Ground-state bootstrap of a triangle of double wells

On the whole of ℝ³, with ħ = 1, H = ½(p_x² + p_y² + p_z²) + V and
  V = −(x² + y² + z²) + 0.25(x⁴ + y⁴ + z⁴) + 0.1[(x − y)⁴ + (x − z)⁴ + (y − z)⁴] + 0.1(x + y + z).
Bound the ground energy E₀ on both sides.

Bounds, including derived ones, are rounded outwards (lower ones down, upper ones up). Widths, growth factors and percentages come from the printed numbers, and keep two significant digits.

Expanded, V = 0.45x⁴ − 0.4x³y − 0.4x³z + 0.6x²y² + 0.6x²z² − 0.4xy³ − 0.4xz³ + 0.45y⁴ − 0.4y³z + 0.6y²z² − 0.4yz³ + 0.45z⁴ − x² − y² − z² + 0.1x + 0.1y + 0.1z. The ground state is invariant under (y, z) → (z, y) and (x, y) → (y, x). The partial derivatives of V are
  V_x = 1.8x³ − 1.2x²y − 1.2x²z + 1.2xy² + 1.2xz² − 0.4y³ − 0.4z³ − 2x + 0.1
  V_y = −0.4x³ + 1.2x²y − 1.2xy² + 1.8y³ − 1.2y²z + 1.2yz² − 0.4z³ − 2y + 0.1
  V_z = −0.4x³ + 1.2x²z − 1.2xz² − 0.4y³ + 1.2y²z − 1.2yz² + 1.8z³ − 2z + 0.1
Stationarity, ⟨[H, O]⟩ = 0, gives
  O = xp_x: ⟨p_x²⟩ = 1.8⟨x⁴⟩ − 1.2⟨x³y⟩ − 1.2⟨x³z⟩ + 1.2⟨x²y²⟩ + 1.2⟨x²z²⟩ − 0.4⟨xy³⟩ − 0.4⟨xz³⟩ − 2⟨x²⟩ + 0.1⟨x⟩
  O = p_x: 1.8⟨x³⟩ − 1.2⟨x²y⟩ − 1.2⟨x²z⟩ + 1.2⟨xy²⟩ + 1.2⟨xz²⟩ − 0.4⟨y³⟩ − 0.4⟨z³⟩ − 2⟨x⟩ + 0.1 = 0
So E₀ = ⟨ε⟩, with ε = 1.35x⁴ − 1.2x³y − 1.2x³z + 1.8x²y² + 1.8x²z² − 1.2xy³ − 1.2xz³ + 1.35y⁴ − 1.2y³z + 1.8y²z² − 1.2yz³ + 1.35z⁴ − 2x² − 2y² − 2z² + 0.15x + 0.15y + 0.15z.

Every state has ⟨O†O⟩ ≥ 0, and the ground state also has ⟨O†[H, O]⟩ ≥ 0, as O cannot lower its energy. For O = ∂_x + W, with a polynomial W, these are ⟨P⟩ ≥ 0 and ⟨N⟩ ≥ 0, where
  P = xV_x + W² − W_x, N = ½V_xx − 2WV_x + 0.5|∇W|², and likewise in the other variables.

From below:
  O = ∂_x + 0.6 + 1.1x − 0.5y − 0.5z − 0.2x² + 0.1xy + 0.1xz − 0.2y² + 0.1yz − 0.2z²: P₁ = 1.84x⁴ − 1.24x³y − 1.24x³z + 1.29x²y² − 0.02x²yz + 1.29x²z² − 0.44xy³ − 0.02xy²z − 0.02xyz² − 0.44xz³ + 0.04y⁴ − 0.04y³z + 0.09y²z² − 0.04yz³ + 0.04z⁴ − 0.44x³ + 0.42x²y + 0.42x²z − 0.54xy² + 0.02xyz − 0.54xz² + 0.2y³ + 0.1y²z + 0.1yz² + 0.2z³ − 1.03x² − 0.98xy − 0.98xz + 0.01y² + 0.62yz + 0.01z² + 1.82x − 0.7y − 0.7z − 0.74
  O = ∂_y + 0.6 − 0.5x + 1.1y − 0.5z − 0.2x² + 0.1xy + 0.1xz − 0.2y² + 0.1yz − 0.2z²: P₂ = 0.04x⁴ − 0.44x³y − 0.04x³z + 1.29x²y² − 0.02x²yz + 0.09x²z² − 1.24xy³ − 0.02xy²z − 0.02xyz² − 0.04xz³ + 1.84y⁴ − 1.24y³z + 1.29y²z² − 0.44yz³ + 0.04z⁴ + 0.2x³ − 0.54x²y + 0.1x²z + 0.42xy² + 0.02xyz + 0.1xz² − 0.44y³ + 0.42y²z − 0.54yz² + 0.2z³ + 0.01x² − 0.98xy + 0.62xz − 1.03y² − 0.98yz + 0.01z² − 0.7x + 1.82y − 0.7z − 0.74
  O = ∂_z + 0.6 − 0.5x − 0.5y + 1.1z − 0.2x² + 0.1xy + 0.1xz − 0.2y² + 0.1yz − 0.2z²: P₃ = 0.04x⁴ − 0.04x³y − 0.44x³z + 0.09x²y² − 0.02x²yz + 1.29x²z² − 0.04xy³ − 0.02xy²z − 0.02xyz² − 1.24xz³ + 0.04y⁴ − 0.44y³z + 1.29y²z² − 1.24yz³ + 1.84z⁴ + 0.2x³ + 0.1x²y − 0.54x²z + 0.1xy² + 0.02xyz + 0.42xz² + 0.2y³ − 0.54y²z + 0.42yz² − 0.44z³ + 0.01x² + 0.62xy − 0.98xz + 0.01y² − 0.98yz − 1.03z² − 0.7x − 0.7y + 1.82z − 0.74
  ε − 0.5P₁ − 0.5P₂ − 0.5P₃ = 0.39x⁴ − 0.34x³y − 0.34x³z + 0.465x²y² + 0.03x²yz + 0.465x²z² − 0.34xy³ + 0.03xy²z + 0.03xyz² − 0.34xz³ + 0.39y⁴ − 0.34y³z + 0.465y²z² − 0.34yz³ + 0.39z⁴ + 0.02x³ + 0.01x²y + 0.01x²z + 0.01xy² − 0.03xyz + 0.01xz² + 0.02y³ + 0.01y²z + 0.01yz² + 0.02z³ − 1.495x² + 0.67xy + 0.67xz − 1.495y² + 0.67yz − 1.495z² − 0.06x − 0.06y − 0.06z + 1.11
This is −1.4 plus a sum of squares, whose exact Gram matrix has size 10.
Hence E₀ ≥ −1.4.

From above:
  O = ∂_x + 1.8x − 0.1y − 0.1z: N₄ = −6.48x⁴ + 4.68x³y + 4.68x³z − 4.56x²y² − 0.48x²yz − 4.56x²z² + 1.68xy³ + 0.24xy²z + 0.24xyz² + 1.68xz³ − 0.08y⁴ − 0.08y³z − 0.08yz³ − 0.08z⁴ + 9.9x² − 1.6xy − 1.6xz + 0.6y² + 0.6z² − 0.36x + 0.02y + 0.02z + 0.63
  O = ∂_y − 0.1x + 1.8y − 0.1z: N₅ = −0.08x⁴ + 1.68x³y − 0.08x³z − 4.56x²y² + 0.24x²yz + 4.68xy³ − 0.48xy²z + 0.24xyz² − 0.08xz³ − 6.48y⁴ + 4.68y³z − 4.56y²z² + 1.68yz³ − 0.08z⁴ + 0.6x² − 1.6xy + 9.9y² − 1.6yz + 0.6z² + 0.02x − 0.36y + 0.02z + 0.63
  O = ∂_z − 0.1x − 0.1y + 1.8z: N₆ = −0.08x⁴ − 0.08x³y + 1.68x³z + 0.24x²yz − 4.56x²z² − 0.08xy³ + 0.24xy²z − 0.48xyz² + 4.68xz³ − 0.08y⁴ + 1.68y³z − 4.56y²z² + 4.68yz³ − 6.48z⁴ + 0.6x² − 1.6xz + 0.6y² − 1.6yz + 9.9z² + 0.02x + 0.02y − 0.36z + 0.63
  −ε − 0.24N₄ − 0.24N₅ − 0.24N₆ − 0.02V_x − 0.02V_y − 0.02V_z = 0.2436x⁴ − 0.3072x³y − 0.3072x³z + 0.3888x²y² + 0.3888x²z² − 0.3072xy³ − 0.3072xz³ + 0.2436y⁴ − 0.3072y³z + 0.3888y²z² − 0.3072yz³ + 0.2436z⁴ − 0.02x³ − 0.02y³ − 0.02z³ − 0.664x² + 0.768xy + 0.768xz − 0.664y² + 0.768yz − 0.664z² − 0.0332x − 0.0332y − 0.0332z − 0.4596
This is −1.3 plus a sum of squares, whose exact Gram matrix has size 10.
Hence E₀ ≤ 1.3.

Give weight 1 to x, y and z and weight 2 to each momentum. Both conditions, for all O up to a total weight, and stationarity, for products of two such O, form a semidefinite program in the moments. Its least and greatest ⟨H⟩ bound E₀, and its duals are checked exactly. The width between the bounds is relative to the zero-point energy, E₀ − min V ≈ 2.93.

constraints | free moments | lower | upper | width | seconds
⟨V⟩ with position moments only | 10 | −3.4280 | none | — | 0.02
weight 2, without ⟨O†[H, O]⟩ ≥ 0 | 9 | −1.35 | none | — | 0.02
weight 2 (13 operators) | 13 | −1.35 | 0.92 | 0.77 | 0.06
weight 3 (32 operators) | 34 | −0.530 | 0.38 | 0.31 | 0.3
weight 4 (71 operators) | 62 | −0.49529 | 0.13 | 0.21 | 2
weight 5 (140 operators) | 118 | −0.494537 | −0.4920 | 8.7×10⁻⁴ | 21

Trial states give E₀ ≤ −0.457 (Hartree product) and E₀ ≤ −0.494520 (24 oscillator states a variable). The bootstrap's upper bound passes the first at weight 5.

With constraints left out at weight 4, each bound's distance from the opposite end of the best interval, [−0.494537, −0.494520], grows by the factor in brackets:

restriction | lower | upper
momenta appear in no product | −0.61 (×150) | 0.78 (×2.0)
no product of two momenta | −0.4968 (×3.0) | 0.14 (×1.0)
no O above weight 2 mixes variables | −0.567 (×94) | 0.48 (×1.6)
⟨O†O⟩ only without momenta | −0.77 (×360) | 0.24 (×1.2)
⟨O†[H, O]⟩ ≥ 0 only to weight 3, stationarity kept | −0.520 (×33) | 0.37 (×1.4)

The same constraints bound other means. The further columns are uncertified.

mean of | certified at weight 4 | a loose optimum at weight 2, without ⟨O†[H, O]⟩ ≥ 0 | Hartree product state
x | [−1.2, 1.0] | −0.031 | −1.15
x² | [1.12, 1.56] | 1.74 | 1.58
xy | [0.81, 1.30] | 1.43 | 1.31
x⁴ | [2.4, 3.9] | 3.40 | 3.89
p_x² | [0.71, 0.93] | 0.56 | 0.96

The covariance of x and y is in [−0.7, 2.5], which leaves its sign open. A Gaussian with variances 0.25, 0.25 and 0.25, centred at (−1.2, −1.2, −1.2), gives E₀ ≤ −0.389, above the best upper bound by 3.6% of the zero-point energy. The harmonic approximation min V + ½Σω, with min V ≈ −3.428 and ω ≈ 2.05, 2.05, 2.05, gives −0.353, which is provably too high.